Building a superpotential for a Coulomb potential with an exponential well, one function at a time

In the continuum in three dimensions, H = −½∇² + V(r) in atomic units, with V(r) = −1/r − 0.5e^(−0.25r). Bound the lowest level E with ℓ = 3 and with ℓ = 6 by factorizing H. Errors are relative to the binding energy.

Bounds are rounded outwards (lower ones down, upper ones up). Errors come from the printed numbers, unless stated otherwise.

For ℓ = 3 and any φ(r), let A = d/dr − 4/r + φ. On reduced radial functions H = ½A†A + L, where L = V + ½(φ′ + 8φ/r − φ²), so E ≥ inf L (Barta), as A†A ≥ 0. If the solution of Au = 0 has a finite norm and energy, it gives the upper bound ⟨L⟩. Maximizing inf L is a convex problem. Of 27 candidate terms, each step adds the one that does best and can be rounded and proved in interval arithmetic, with near ties going to the shorter formula. A few of the others, picked by rank, are compared with it, using unrounded and uncertified optima. The tables give each step's bounds, L at a few radii, and the time to round and prove the lower bound. Errors are measured from the middle of the node count's interval.

1. Alone, 1/(20 + r) leaves an error of 15%. Using e^(−0.05r) instead would make it 1.3 times as large, and using 1/√r instead would make it 1.9 times as large. With φ = 14/(20 + r), L = −1/r − 0.5e^(−0.25r) + 56/(r(20 + r)) − 105/(20 + r)² ≥ −0.0776, tightest at r ≈ 7.2. Here u = r⁴ (20 + r)⁻¹⁴.
2. Adding e^(−0.2r) removes 96% of the error. That gain would be 99% as large with 1/(10 + r), 89% with r e^(−0.0025r²) and under 1% with 1/r. With φ = 17.1/(20 + r) − 0.552e^(−0.2r), L = −1/r − 2.208e^(−0.2r)/r + 0.0552e^(−0.2r) − 0.5e^(−0.25r) − 0.152352e^(−0.4r) + 68.4/(r(20 + r)) + 9.4392e^(−0.2r)/(20 + r) − 154.755/(20 + r)² ≥ −0.06762, tightest at r ≈ 10. Here u = r⁴ (20 + r)^(−17.1) exp(−2.76e^(−0.2r)).
3. Adding r/√(25 + r²) removes 58% of the error. That gain would be 93% as large with r e^(−0.1r), 44% with a constant and under 1% with 1/r. With φ = 12.5/(20 + r) − 0.313e^(−0.2r) + 0.138r/√(25 + r²), φ′ = −12.5/(20 + r)² + 0.0626e^(−0.2r) + 3.45/(25 + r²)^(3/2) and L ≥ −0.06738, tightest at r ≈ 5.8 and 12.
4. Adding r e^(−0.0025r²) removes 92% of the error. That gain would be 90% as large with r/(400 + r²). With φ = 11.7/(20 + r) − 0.295e^(−0.2r) + 0.1924r/√(25 + r²) − 0.0031424r e^(−0.0025r²), φ′ = −11.7/(20 + r)² + 0.059e^(−0.2r) + 4.81/(25 + r²)^(3/2) + 0.000015712(r² − 200)e^(−0.0025r²) and L ≥ −0.067221, tightest at r ≈ 4.0, 7.5 and 13.
5. Adding r/(4 + r²) removes 58% of the error. That gain would be 81% as large with 1/(10 + r). With φ = 11.6/(20 + r) − 0.329e^(−0.2r) + 0.1965r/√(25 + r²) − 0.0037753r e^(−0.0025r²) + 0.0958r/(4 + r²), φ′ = −11.6/(20 + r)² + 0.0658e^(−0.2r) + 4.9125/(25 + r²)^(3/2) + 0.0000188765(r² − 200)e^(−0.0025r²) − 0.0958(2 + r)(r − 2)/(4 + r²)² and L ≥ −0.0672133, tightest at r ≈ 7.9 and 14.

A validated node count gives −0.0672076257 < E < −0.0672076255.
step | lower | error | upper | error | L(3) | L(6.1) | L(8.8) | L(12) | L(20) | time
1 | −0.0776 | 15% | −0.0654 | 2.7% | 0.0436 | −0.0751 | −0.0747 | −0.0649 | −0.0490 | 20 ms
2 | −0.06762 | 0.61% | −0.067181 | 0.040% | −0.06504 | −0.06737 | −0.06752 | −0.06741 | −0.06133 | 70 ms
3 | −0.06738 | 0.26% | −0.0672054 | 0.0033% | −0.06318 | −0.06737 | −0.06726 | −0.06736 | −0.06546 | 0.1 s
4 | −0.067221 | 0.020% | −0.067207591 | 0.000051% | −0.066927 | −0.067212 | −0.067216 | −0.067217 | −0.067041 | 0.2 s
5 | −0.0672133 | 0.0084% | −0.0672076203 | 7.9×10⁻⁶% | −0.067001 | −0.0672071 | −0.0672121 | −0.0672110 | −0.0671772 | 0.4 s

Refitting without one term multiplies the final unrounded error by 490 (1/(20 + r)), 15 (e^(−0.2r)), 48 (r/√(25 + r²)), 9.3 (r e^(−0.0025r²)) and 2.3 (r/(4 + r²)). At step 5 the dual optimum (uncertified), the lowest-energy distribution that these terms can't rule out, puts probabilities 0.105, 0.629 and 0.266 at r ≈ 4.21, 7.99 and 13.9. Its ⟨r⟩ ≈ 9.17 and ⟨V⟩ ≈ −0.188 compare with the true 9.17 and −0.188.

For ℓ = 6, L = V + ½(φ′ + 14φ/r − φ²).

1. Alone, 1/√r leaves an error of 7.1%. Using 1/(20 + r) instead would make it 1.4 times as large, and using e^(−0.01r) instead would make it 1.6 times as large. With φ = 1/√r, L = 6.75/r^(3/2) − 1.5/r − 0.5e^(−0.25r) ≥ −0.01098, tightest at r ≈ 45. Here u = r⁷ exp(−2√r).
2. Adding 1/(20 + r) removes 98% of the error. That gain would be 88% as large with r/√(10000 + r²). With φ = 3.27/√r − 22.242/(20 + r), L = 22.0725/r^(3/2) − 6.34645/r − 0.5e^(−0.25r) − 155.694/(r(20 + r)) + 72.73134/(√r (20 + r)) − 236.232282/(20 + r)² ≥ −0.010264, tightest at r ≈ 39 and 69. Here u = r⁷ (20 + r)^(22.242) exp(−6.54√r).
3. Adding r e^(−0.05r) removes 75% of the error. That gain would be 97% as large with r e^(−0.0025r²). With φ = 3.466/√r − 24.73/(20 + r) + 0.00183r e^(−0.05r), φ′ = −1.733/r^(3/2) + 24.73/(20 + r)² + 0.0000915(20 − r)e^(−0.05r) and L ≥ −0.010253, tightest at r ≈ 23, 35 and 59.

A validated node count gives −0.0102492456 < E < −0.0102492454.
step | lower | error | upper | error | L(20) | L(38) | L(51) | L(66) | L(90) | time
1 | −0.01098 | 7.1% | −0.00995 | 2.9% | −0.00290 | −0.01070 | −0.01088 | −0.01014 | −0.00876 | 20 ms
2 | −0.010264 | 0.14% | −0.01024883 | 0.0041% | −0.009596 | −0.010263 | −0.010255 | −0.010263 | −0.010219 | 80 ms
3 | −0.010253 | 0.037% | −0.010249174 | 0.00070% | −0.0102362 | −0.0102523 | −0.0102517 | −0.0102510 | −0.0102004 | 0.2 s

At step 3 the dual optimum (uncertified), the lowest-energy distribution that these terms can't rule out, puts probabilities 0.015, 0.291 and 0.694 at r ≈ 22.7, 35.0 and 58.9. Its ⟨r⟩ ≈ 51.4 and ⟨V⟩ ≈ −0.0208 compare with the true 51.8 and −0.0208.

These factorizations alone put the excitation energy between 0.0569546 and 0.0569642.